Relaxation rate of a birth–death process with cooperative self-activation

A count n = 0, 1, 2, … rises by one at rate b(n) = 2 + 3n²/(n² + 36) (inflow + cooperative self-activation) and falls by one at rate d(n) = n (decay). Bound the generator's gap Δ, with no cut-off on n.

Bounds are rounded outwards (lower ones down, upper ones up), and the constant B in Hardy's inequality is rounded up. Percentages come from the printed bounds.

For any observable f, the differences f(n+1) − f(n) decay under a tridiagonal matrix whose row n is −d(n), a(n) = b(n) + d(n+1), −b(n+1). Constants drop out, so its lowest level is Δ. A positive trial vector with successive ratios v(n) gives Chen's Barta-type bound Δ ≥ inf κ(n), κ = a(n) − d(n)/v(n−1) − b(n+1)v(n).
With v = 1, κ = (n⁴ + 2n³ + 73n² − 144n + 1224)/[(n² + 36)(n² + 2n + 37)], and runs 34/37, 0.781, 0.7, 44/65, 0.694, 89/122, …. Its least value is at n = 3, so Δ ≥ 44/65.

From π(n+1)/π(n) = b(n)/d(n+1), the equilibrium π runs 0.112, 0.224, 0.233, 0.178, 0.116, 0.068, 0.037, 0.018, 0.0085, 0.0037, …, with median 2. Hardy's inequality gives Δ ≥ 1/(4B), where B is the largest product of a tail's probability and the resistance Σ1/(πb) between it and the median. From the unrounded π, the largest on each side are 0.112 × 6.62 for n ≤ 0 and 0.253 × 4.02 for n ≥ 4. So Δ ≥ 1/(4 × 1.02) ≥ 0.245.

To force κ ≥ x, take p(n) = b(n+1)v(n) from the pivots p(n) = a(n) − x − b(n)d(n)/p(n−1):
n | b | d | a | p at x = 0.73, rounded down | at 0.75, up
0 | 2 | 0 | 3 | 2.27 | 2.25
1 | 77/37 | 1 | 151/37 | 2.43 | 2.41
2 | 2.3 | 2 | 5.3 | 2.67 | 2.65
3 | 2.6 | 3 | 6.6 | 2.94 | 2.91
4 | 38/13 | 4 | 103/13 | 3.21 | 3.16
5 | 197/61 | 5 | 563/61 | 3.46 | 3.37
6 | 3.5 | 6 | 10.5 | 3.7 | 3.52
7 | 317/85 | 7 | 997/85 | 3.94 | 3.57
8 | 3.92 | 8 | 12.92 | – | 3.39
9 | 53/13 | 9 | 183/13 | – | 2.51
10 | 143/34 | 10 | 517/34 | – | −2.3
As p(7) ≥ b(8), continue with v = 1. Then κ(8 + j) − 0.73 ≥ (27j⁴ + 918j³ + 13635j² + 77544j + 132300)/[100(j² + 16j + 100)(j² + 18j + 117)] ≥ 0, so Δ ≥ 0.73. The pivot −2.3 shows that a finite block has a level at or below 0.75, so Δ ≤ 0.75.

The same two tests, with x optimized:
pivots kept | tail v | Δ ≥ | Δ ≤ | width over the best upper bound | seconds
3 | 51/50 | 0.677 | 1.50 | 111% | 0.2
5 | 1 | 0.7295 | 1.02 | 39% | 0.2
8 | 1 | 0.7365 | 0.789 | 7.1% | 0.2
10 | 1 | 0.73875 | 0.751 | 1.7% | 0.2
13 | 1 | 0.739301 | 0.74009 | 0.11% | 0.2
15 | 1 | 0.739326 | 0.739415 | 0.012% | 0.2
18 | 1 | 0.739329 | 0.739332 | <0.001% | 0.2

So 0.739329 ≤ Δ ≤ 0.739332, a width of under 0.001% of the upper bound. Hardy reaches 33% of that bound, and v = 1 reaches 92%. The test function n has ⟨b⟩/Var n ≈ 2.50/3.38, about 1.00 times that bound (uncertified).